CH₃ torsion in ethyl vinyl ether: the A–E splitting

The CH₃ group of ethyl vinyl ether (SMILES C=COCC), with the dihedrals C–C–O–C near 0° and C–C–O–C near 180°, turns about its C–C bond. In cm⁻¹, on 2π-periodic functions,

H = −5.83 d²/dφ² + V, V = 1127(1 − cos 3φ)/2 + (1 − cos 6φ)/2.

V was fitted to MP2/def2-TZVP energies along a relaxed scan, and F = 5.83 comes from the reduced moment of inertia; the rounded numbers define H.

H mixes the waves exp(imφ) only within a class of m modulo 3. Let E_A and E_E be the lowest levels for m ≡ 0 and m ≡ 1, and bound δ = E_E − E_A. All claims are about this model, not about experiment.

Bounds, including derived ones, are rounded outwards (lower ones down, upper ones up). Widths, ratios and the difference of two Ritz values come from the printed numbers.

With c = cos 3φ, V = 564.5 − 563.5c − c² ≥ 0. The positive function exp(bc) has local energy Hψ/ψ = V + 52.47(bc − b²(1 − c²)). At b = 2.2 that is 310.5452 − 448.066c + 252.9548c², least at c = 0.886, so by Barta's inequality both levels are at least 112.12.

In plane waves the diagonal is 5.83m² + 564, and m is coupled to m ± 3 by −281.75 and to m ± 6 by −0.25. For E_E keep the 5 waves m = −5, −2, 1, 4, 7, whose diagonal entries are 709.75, 587.32, 569.83, 657.28, 849.67. The lowest eigenvector of this block is about (0.272, 0.559, 0.634, 0.429, 0.168), and gives E_E ≤ 130.5.

Since V ≥ 0 and E_E ≤ 130.5, on the omitted waves H − E_E is at least the diagonal matrix 5.83m² − 130.5, which is 242.62 at m = −8, 452.5 at m = 10, 574.93 at m = −11 and 854.77 at m = 13, and larger beyond. Eliminating them (a Schur complement) therefore takes at most Σₘ H_am H_mb/(5.83m² − 130.5) from the block, as a matrix in a and b. The corners lose 281.75²/242.62 + 0.25²/574.93 = 327.19 at m = −5 and 281.75²/452.5 + 0.25²/854.77 = 175.43 at m = 7; the off-diagonal entries beside them lose 0.290 and 0.156, and the diagonal loses 0.000258 at m = −2 and 0.000138 at m = 4. With 76.1 subtracted from its diagonal, the lowered block has the positive pivots 306.5, 251.7, 177.8, 133.7, 2.2. So E_E ≥ 76.1.

Keeping more waves of least |m| in each class gives (fewer than 3 do not bound δ, and are left out):

waves | E_A | E_E | δ | width/final δ | time
3 | [−3606, 191] | ≤ 195.3 | no bound | – | 5 ms
5 | [97.2, 128.5] | [76.1, 130.5] | [−53, 34] | 4100000 | 20 ms
7 | [117.7, 119.2] | [117.2, 119.6] | [−2.0, 1.9] | 190000 | 30 ms
9 | [118.379, 118.425] | [118.365, 118.448] | [−0.06, 0.07] | 6200 | 40 ms
11 | [118.39369, 118.39453] | [118.3934, 118.3953] | [−0.0012, 0.0017] | 140 | 60 ms
13 | [118.3938888, 118.3938980] | [118.393907, 118.393930] | [0.9×10⁻⁵, 4.2×10⁻⁵] | 1.6 | 100 ms
15 | [118.393890511, 118.393890574] | [118.39391154, 118.39391172] | [2.096×10⁻⁵, 2.121×10⁻⁵] | 0.012 | 100 ms
17 | [118.39389052055, 118.39389052084] | [118.39391156895, 118.39391156986] | [2.10481×10⁻⁵, 2.10494×10⁻⁵] | 6.2×10⁻⁵ | 200 ms

With 3 waves the omitted floor, 145.75 at |m| = 5, is not above the rounded upper bound 195.3, so E_E has no Schur bound. Barta's bound misses E_A by 6.3, or 300000 times δ, and the Schur bound overtakes it with 7 waves. The two levels' brackets separate with 13 waves. The difference of two Ritz values is no bound: with 11 waves it is 0.00077. For ethyl vinyl ether the splitting is 631.00 to 631.05 kHz, 3.61×10⁻⁶ of the free rotor's value 5.83 cm⁻¹.

Changing one thing at a time:

change | waves | E_A | δ | lower end/2.10481×10⁻⁵
CD₃ (F = 3.2) | 23 | [88.383, 88.384] | [2.794×10⁻⁸, 2.795×10⁻⁸] | 0.00133
CT₃ (F = 2.33) | 27 | [75.654, 75.655] | [3.507×10⁻¹⁰, 3.508×10⁻¹⁰] | 1.67×10⁻⁵
cos 6φ term dropped | 17 | [118.21, 118.22] | [2.11984×10⁻⁵, 2.11996×10⁻⁵] | 1.01
coefficient 1127 lowered to 960 | 17 | [109.02, 109.03] | [7.750×10⁻⁵, 7.751×10⁻⁵] | 3.68
coefficient 1127 raised to 1300 | 19 | [127.38, 127.39] | [5.964×10⁻⁶, 5.965×10⁻⁶] | 0.283

Without the term in cos 6φ H is Mathieu's operator with q = 1127/52.47 ≈ 21.4789. The deep-well formula 314.82·√(2/π)·q^(3/4)·exp(−4√q) gives 2.228×10⁻⁵, which is 1.05 times the certified 2.11984×10⁻⁵.

Gaps and ratios use the printed bounds unless stated. Intermediate decimals and uncertified values are each rounded from full precision. The final splitting is the row with 17 waves.